A conformal image of the disc, of degree 9

The region is the image of |z| < 1 under f = z + z⁵/40 + z⁶/48 + z⁷/56 + z⁸/32 − z⁹/36. Bound the lowest eigenvalue λ of the continuum −∇² with a hard wall.

Bounds are rounded outwards (lower ones down, upper ones up). Gaps and percentages come from the printed bounds.

Here f′ = 1 + z⁴/8 + z⁵/8 + z⁶/8 + z⁷/4 − z⁸/4, and 1/8 + 1/8 + 1/8 + 1/4 + 1/4 ≤ 1, so Re f′ > 0 and f is one-to-one. Pulled back to the disc, with z = r exp(iθ), the problem is −∇²ψ = λ|f′|²ψ. The area is π(1 + 1/320 + 1/384 + 1/448 + 1/128 + 1/144) ≤ 1.02272π, so with j = 2.4048255…, Faber–Krahn gives λ ≥ j²/1.02272 ≥ 5.654. The trial state 1 − r² gives λ ≤ 1/(1/6 + 1/13440 + 1/21504 + 1/32256 + 1/11520 + 1/15840) ≤ 5.990. The torsion function solves −∇²w₁ = |f′|² term by term:

source | term of w₁ | ∫source×w₁/π
1 | (1 − r²)/4 | 0.125684
r⁸/64 | (1 − r¹⁰)/6400 | 0.000132
r¹⁰/64 | (1 − r¹²)/9216 | 0.000094
r¹²/64 | (1 − r¹⁴)/12544 | 0.000071
r¹⁴/16 | (1 − r¹⁶)/4096 | 0.000220
r¹⁶/16 | (1 − r¹⁸)/5184 | 0.000176
r⁹/32 × cos θ | (r − r¹¹)/3840 × cos θ | 3×10⁻⁷
r¹¹/32 × cos θ | (r − r¹³)/5376 × cos θ | 2×10⁻⁷
r¹³/16 × cos θ | (r − r¹⁵)/3584 × cos θ | 4×10⁻⁷
−r¹⁵/8 × cos θ | −(r − r¹⁷)/2304 × cos θ | −0.000001
r¹⁰/32 × cos 2θ | (r² − r¹²)/4480 × cos 2θ | 3×10⁻⁷
r¹²/16 × cos 2θ | (r² − r¹⁴)/3072 × cos 2θ | 4×10⁻⁷
−r¹⁴/16 × cos 2θ | −(r² − r¹⁶)/4032 × cos 2θ | −4×10⁻⁷
r¹¹/16 × cos 3θ | (r³ − r¹³)/2560 × cos 3θ | 1×10⁻⁷
−r¹³/16 × cos 3θ | −(r³ − r¹⁵)/3456 × cos 3θ | −8×10⁻⁸
r⁴/4 × cos 4θ | (r⁴ − r⁶)/80 × cos 4θ | 0.000048
−r¹²/16 × cos 4θ | −(r⁴ − r¹⁴)/2880 × cos 4θ | −0.000004
r⁵/4 × cos 5θ | (r⁵ − r⁷)/96 × cos 5θ | 0.000031
r⁶/4 × cos 6θ | (r⁶ − r⁸)/112 × cos 6θ | 0.000020
r⁷/2 × cos 7θ | (r⁷ − r⁹)/64 × cos 7θ | 0.000054
−r⁸/2 × cos 8θ | −(r⁸ − r¹⁰)/72 × cos 8θ | 0.000039

The last column adds up to m₁ ≤ 0.12657. The disc with the same torsional rigidity πm₁ has a lower level (Kohler-Jobin), so λ ≥ j²/√(8m₁) ≥ 5.7472. Iterate −∇²wₙ₊₁ = |f′|²wₙ exactly, with mₙ = ∫|f′|²wₙ/π and m₀ = area/π. Then wₙ has the energy m₂ₙ₋₁/m₂ₙ, an upper bound, and the variance m₂ₙ₋₂/m₂ₙ − (m₂ₙ₋₁/m₂ₙ)². From below, Payne–Rayner's (∫ψ)² ≥ (4π/λ)∫ψ² gives λ²ⁿ⁺¹ ≥ 4/m₂ₙ, and Temple can use λ₂ ≥ 11.3, twice Faber–Krahn's bound (Krahn–Szegő).

n | m₂ₙ₋₁ | m₂ₙ | variance | Payne–Rayner | Temple | upper | Temple's gap/upper | time so far
1 | 0.1265641 | 0.02108567 | 12.4745 | 5.7458 | 3.647 | 6.003 | 39% | 6 ms
2 | 0.003627822 | 0.0006274259 | 0.174 | 5.7663 | 5.750 | 5.7821 | 0.56% | 50 ms
3 | 0.0001086137 | 1.880540×10⁻⁵ | 0.0058 | 5.7691 | 5.7746 | 5.7757 | 0.019% | 0.2 s

The best mixtures of the first two, three and four iterates put λ in [5.761, 5.777], [5.775395, 5.775432] and [5.775430, 5.775431]. Against the last upper bound, Faber–Krahn is 2.1% too low, and Kohler-Jobin 0.49%.